The vorticity at which a superconducting ring nucleates in a non-uniform field

The linearized Ginzburg–Landau operator H = (−i∇ − A)² − 6r² acts on the continuum ring 1/2 < r < 1, with ψ = 0 at r = 1/2 and ∂ψ/∂r = 0 at r = 1. The field is B = 8r², in the hole too, plus a line of 0.25 flux quanta at the centre, so A_φ = 0.25/r + 2r³. Which angular factor e^(imφ) has the lowest level E, and what is E?

Bounds are rounded outwards (lower ones down, upper ones up). Gaps come from the printed numbers.

The enclosed flux is Φ = 0.25 + 2r⁴ quanta, and sector m has the potential (m − Φ)²/r² − 6r². Since 0.375 ≤ Φ ≤ 2.25, any m < 0 or m > 3 has a higher potential everywhere than the nearer of those two, and can't be lowest. Put r = 1/2 + ½x and call the radial function f(x). For f > 0 obeying the boundary conditions, a sector's lowest level lies within the range of Hf/f (Barta). When its numerator and denominator are expanded in x^j(1 − x)^(n − j), with n the larger degree, Hf/f is a weighted mean of the ratios of their coefficients. Numerical solutions suggest separating the sectors at 3.7.

m = 1: Hf = [−(64 + 128x + 64x²)f″ − (64 + 64x)f′ + (1 − 136x − 188x² − 88x³ + 34x⁴ + 56x⁵ + 28x⁶ + 8x⁷ + x⁸)f]/(16 + 32x + 16x²), with f′(1) = 0.
  f = x(46 − 23x + 9x² − 13x³ + 5x⁴), f′ = 46 − 46x + 27x² − 52x³ + 25x⁴,
  Hf/f = (2478 + 953x + 6201x² − 2049x³ − 4331x⁴ + 2766x⁵ + 510x⁶ − 654x⁷ − 444x⁸ − 35x⁹ + 45x¹⁰ + 27x¹¹ + 5x¹²)/(736 + 1104x + 144x² − 288x³ − 192x⁴ − 48x⁵ + 80x⁶).
The ratios are 2478/736 ≈ 3.37, 30689/9936 ≈ 3.09, 180232/60864 ≈ 2.96, 657536/223792 ≈ 2.94, 1640128/550176 ≈ 2.98, 2915540/952560 ≈ 3.06, 3758656/1190528 ≈ 3.16, 3525296/1081680 ≈ 3.26, 2382712/708672 ≈ 3.36, 1130532/326336 ≈ 3.46, 356448/100224 ≈ 3.56, 66528/18432 ≈ 3.61, 5472/1536 ≈ 3.56, all below 3.7.

m = 0: Hf = [−(64 + 128x + 64x²)f″ − (64 + 64x)f′ − (15 + 72x + 92x² + 24x³ − 50x⁴ − 56x⁵ − 28x⁶ − 8x⁷ − x⁸)f]/(16 + 32x + 16x²).
  f = x(2 − x), f′ = 2 − 2x,
  Hf/f = (226 + 127x − 112x² + 44x³ + 124x⁴ + 62x⁵ − 12x⁷ − 6x⁸ − x⁹)/(32 + 48x − 16x³).
The ratios are 226/32 ≈ 7.06, 2161/336 ≈ 6.43, 9040/1536 ≈ 5.89, 21800/4016 ≈ 5.43, 33624/6624 ≈ 5.08, 34788/7152 ≈ 4.86, 24544/5056 ≈ 4.85, 11600/2256 ≈ 5.14, 3368/576 ≈ 5.85, 452/64 ≈ 7.06, all above 3.7.

m = 2: Hf = [−(64 + 128x + 64x²)f″ − (64 + 64x)f′ + (145 − 200x − 284x² − 152x³ + 18x⁴ + 56x⁵ + 28x⁶ + 8x⁷ + x⁸)f]/(16 + 32x + 16x²).
  f = x(16 − 8x + 8x² − 12x³ + 6x⁴ − x⁵), f′ = 16 − 16x + 24x² − 48x³ + 30x⁴ − 6x⁵,
  Hf/f = (1296 − 776x + 7432x² − 6572x³ − 2874x⁴ + 3903x⁵ + 464x⁶ − 492x⁷ − 236x⁸ + 38x⁹ + 24x¹⁰ + 8x¹¹ − 2x¹² − x¹³)/(256 + 384x + 128x² − 64x³ − 160x⁴ − 16x⁵ + 64x⁶ − 16x⁷).
The ratios are 1296/256 ≈ 5.06, 16072/3712 ≈ 4.33, 99208/24704 ≈ 4.02, 394620/99904 ≈ 3.95, 1096086/273760 ≈ 4.00, 2192409/536336 ≈ 4.09, 3201488/772160 ≈ 4.15, 3431000/826352 ≈ 4.15, 2693800/656800 ≈ 4.10, 1533764/382640 ≈ 4.01, 618944/158720 ≈ 3.90, 169024/44368 ≈ 3.81, 28280/7488 ≈ 3.78, 2212/576 ≈ 3.84, all above 3.7.

m = 3: Hf = [−(64 + 128x + 64x²)f″ − (64 + 64x)f′ + (417 − 264x − 380x² − 216x³ + 2x⁴ + 56x⁵ + 28x⁶ + 8x⁷ + x⁸)f]/(16 + 32x + 16x²).
  f = x(6 − 3x + 4x² − 3x³), f′ = 6 − 6x + 12x² − 12x³,
  Hf/f = (1734 − 3603x + 3252x² + 609x³ − 68x⁴ + 606x⁵ + 656x⁶ + 182x⁷ − 74x⁸ − 55x⁹ − 20x¹⁰ − 3x¹¹)/(96 + 144x + 64x² + 32x³ − 32x⁴ − 48x⁵).
The ratios are 1734/96 ≈ 18.06, 15471/1200 ≈ 12.89, 62592/6784 ≈ 9.23, 153852/22928 ≈ 6.71, 261736/51488 ≈ 5.08, 334828/80592 ≈ 4.15, 339872/89536 ≈ 3.80, 278144/70384 ≈ 3.95, 177976/38208 ≈ 4.66, 82396/13568 ≈ 6.07, 24000/2816 ≈ 8.52, 3216/256 ≈ 12.56, all above 3.7.

So the ground state has m = 1. Polynomials fitted to flatten Hf/f about the numerical energies, checked exactly, for it and for m = 2, which lies about 0.538 higher:
degree | E ≥ | E ≤ | m = 2 level ≥ | ≤ | E's gap/splitting | seconds
3 | 2.9 | 8.1 | 2 | 18 | 9.7 | 0.006
4 | 2.3 | 5.8 | 1.7 | 8.5 | 6.5 | 0.02
6 | 3.355 | 3.451 | 3.75 | 4.15 | 0.18 | 0.02
8 | 3.3975 | 3.4026 | 3.927 | 3.950 | 0.0095 | 0.02
11 | 3.399939 | 3.399984 | 3.93825 | 3.93850 | 8.4e-5 | 0.03
15 | 3.399961718 | 3.399961782 | 3.93837236 | 3.93837282 | 1.2e-7 | 0.05

The candidate sectors' lowest levels are about 5.668 (m = 0), 3.400 (m = 1), 3.938 (m = 2) and 7.195 (m = 3).

The lowest sector as B is scaled, with the flux line fixed:
factor | m | lower | upper
0.3 | 1 | 3.2269 | 3.2270
0.55 | 1 | 3.0735 | 3.0736
0.85 | 1 | 3.2056 | 3.2057
1 | 1 | 3.3999 | 3.4000
1.1 | 1 | 3.5765 | 3.5766
So E is lower at factor 0.55 than at 0.3, although the field is stronger.